Stretching zero-point energy of bromodichloromethane

Consider the 4 bonds of bromodichloromethane (SMILES ClC(Cl)Br), leaving out all other motion: 1 is C–Br (1.961 Å, a = 1.64 Å⁻¹); 2 and 3 are C–Cl (1.777 Å, a = 1.76 Å⁻¹); 4 is C–H (1.093 Å, a = 1.98 Å⁻¹). With Δrᵢ a bond's extension and aᵢ its Morse parameter, let xᵢ = aᵢΔrᵢ ∈ ℝ, pᵢ = −i∂/∂xᵢ and yᵢ = 1 − exp(−xᵢ). Wilson's kinetic matrix and B3LYP/def2-SVP force constants, rounded and without couplings under 0.4%, give symmetric matrices g and f. In cm⁻¹, H = p·gp + y·fy, with

p·gp = 4.35p₁² + 5.84(p₂² + p₃²) + 71.1p₄² − 3(p₁p₂ + p₁p₃ + p₂p₄ + p₃p₄) − 2.5p₁p₄ − 3.2p₂p₃,
y·fy = 22500y₁² + 25500(y₂² + y₃²) + 35600y₄² + 7100(y₁y₂ + y₁y₃) + 570y₁y₄ + 7600y₂y₃ + 790(y₂y₄ + y₃y₄).

Bound its lowest eigenvalue E. All claims are about this model, not about experiment.

Bounds, including any figure marked "at least", are rounded outwards (lower ones down, upper ones up); within lower bounds, ε and d·η/2 are rounded up, and the bonds' energies down, while the full N is shrunk slightly. The percentages below come from the printed numbers.

Uncoupled, each bond would be a Morse oscillator with energy √(gᵢᵢfᵢᵢ) − gᵢᵢ/4, in all 311.762 + 2·384.442 + 1573.187 = 2653.833. Since |2gᵢⱼpᵢpⱼ| ≤ ε(gᵢᵢpᵢ² + gⱼⱼpⱼ²) for ε = |gᵢⱼ|/√(gᵢᵢgⱼⱼ), and likewise for f, paying for the cross terms leaves the shares (0.332, 0.354, 0.354, 0.78) of the gᵢᵢ and (0.691, 0.687, 0.687, 0.961) of the fᵢᵢ. So E ≥ 149.48 + 2·189.79 + 1363.56 = 1892.62, and with one quantum in bond 1 the next level is at least 2189.42.

Completing a square with any vector field F(x) gives p·gp ≥ div F − F·g⁻¹F. Take F = N(y − η) for a matrix N with diagonal d, so that div F = Σdᵢ(1 − yᵢ), and put η = f⁻¹d/2. What remains is a quadratic form, and

E ≥ tr N − d·η/2 whenever f − Nᵀg⁻¹N ⪰ 0.

For N = diag(190.9, 253.7, 253.7, 1481.5) that matrix has the pivots 11200, 10400, 9800, 0.936, and E ≥ 2179.8 − 16.55. The choice N = √(gf) makes the matrix vanish. Its trace is half the sum of the harmonic frequencies 501.8, 735.2, 803.6, 3181.7, which before their rounding is at least 2611.13. It has d = (289.22, 365.85, 365.85, 1590.21) and η = (0.00444, 0.00541, 0.00541, 0.0222), whose unrounded values give d·η/2 ≤ 20.26. A rounded version that passes the test exactly is N = [289.21, −47.28, −47.28, −25.03; −31.35, 365.85, −35.95, −27.57; −31.35, −35.95, 365.85, −27.57; −10.21, −10.83, −10.83, 1590.17], which gives 2590.82.

From above, take the product of exp(−bᵢ(1 − mᵢ)xᵢ + bᵢyᵢ), with b = (71.92, 66.08, 66.08, 22.38) and means ⟨y⟩ = m = (0.00487, 0.0057, 0.0057, 0.0222). Its energy is 1317.32 (kinetic) + 1317.05 (variances) + 20.64 (m·fm). Ritz's method multiplies it by polynomials in y. Each distance below is to the best opposite bound, 2590.87 or 2591.09, relative to the anharmonic correction 20.26.

method | bound | distance | time
N diagonal | ≥ 2163.25 | 2110% | 30 ms
N full (16 entries) | ≥ 2590.87 | 1.1% | 7 ms
degree 0 (1 function) | ≤ 2655.1 | 317% | 30 ms
degree 2 (15 functions) | ≤ 2597.7 | 34% | 30 ms
degree 4 (70 functions) | ≤ 2591.87 | 4.9% | 30 ms
degree 6 (210 functions) | ≤ 2591.19 | 1.6% | 50 ms
degree 8 (495 functions) | ≤ 2591.10 | 1.1% | 50 ms
degree 12 (1820 functions) | ≤ 2591.09 | 1.1% | 90 ms

Temple's inequality cannot start, since 2189.42 is 402 below the trial energy. So 2590.87 ≤ E ≤ 2591.09 for bromodichloromethane, and the uncoupled value is too high by at least 62.

Forcing some entries of N to zero, and maximizing its trace again, shows what the 4 kinds of pair with the largest |NᵢⱼNⱼᵢ| are worth; the loss is the fall in the lower bound. Couplings are relative to the geometric mean of the diagonal, and the correlation of the y's is the Ritz state's.

pairs | bonds | in g | in f | correlation | loss
(1,2) (1,3) | C–Br, C–Cl | −0.298 | 0.148 | −0.225 | 110
(2,3) | C–Cl, C–Cl | −0.274 | 0.149 | −0.210 | 64
(2,4) (3,4) | C–Cl, C–H | −0.074 | 0.013 | −0.034 | 57
(1,4) | C–Br, C–H | −0.071 | 0.010 | −0.030 | 27

For other masses, recalculate the full N, and the Ritz value at degree 12 with b and m adapted to the new g. A deuteron on bond 4 makes g₄₄ = 38.34 and 2172.72 ≤ E ≤ 2172.95.

Gaps and ratios use the printed bounds unless stated. Intermediate decimals and uncertified values are each rounded from full precision. The final lower bound is that of the full N, kept to eight decimals. The rounded N that is printed proves less.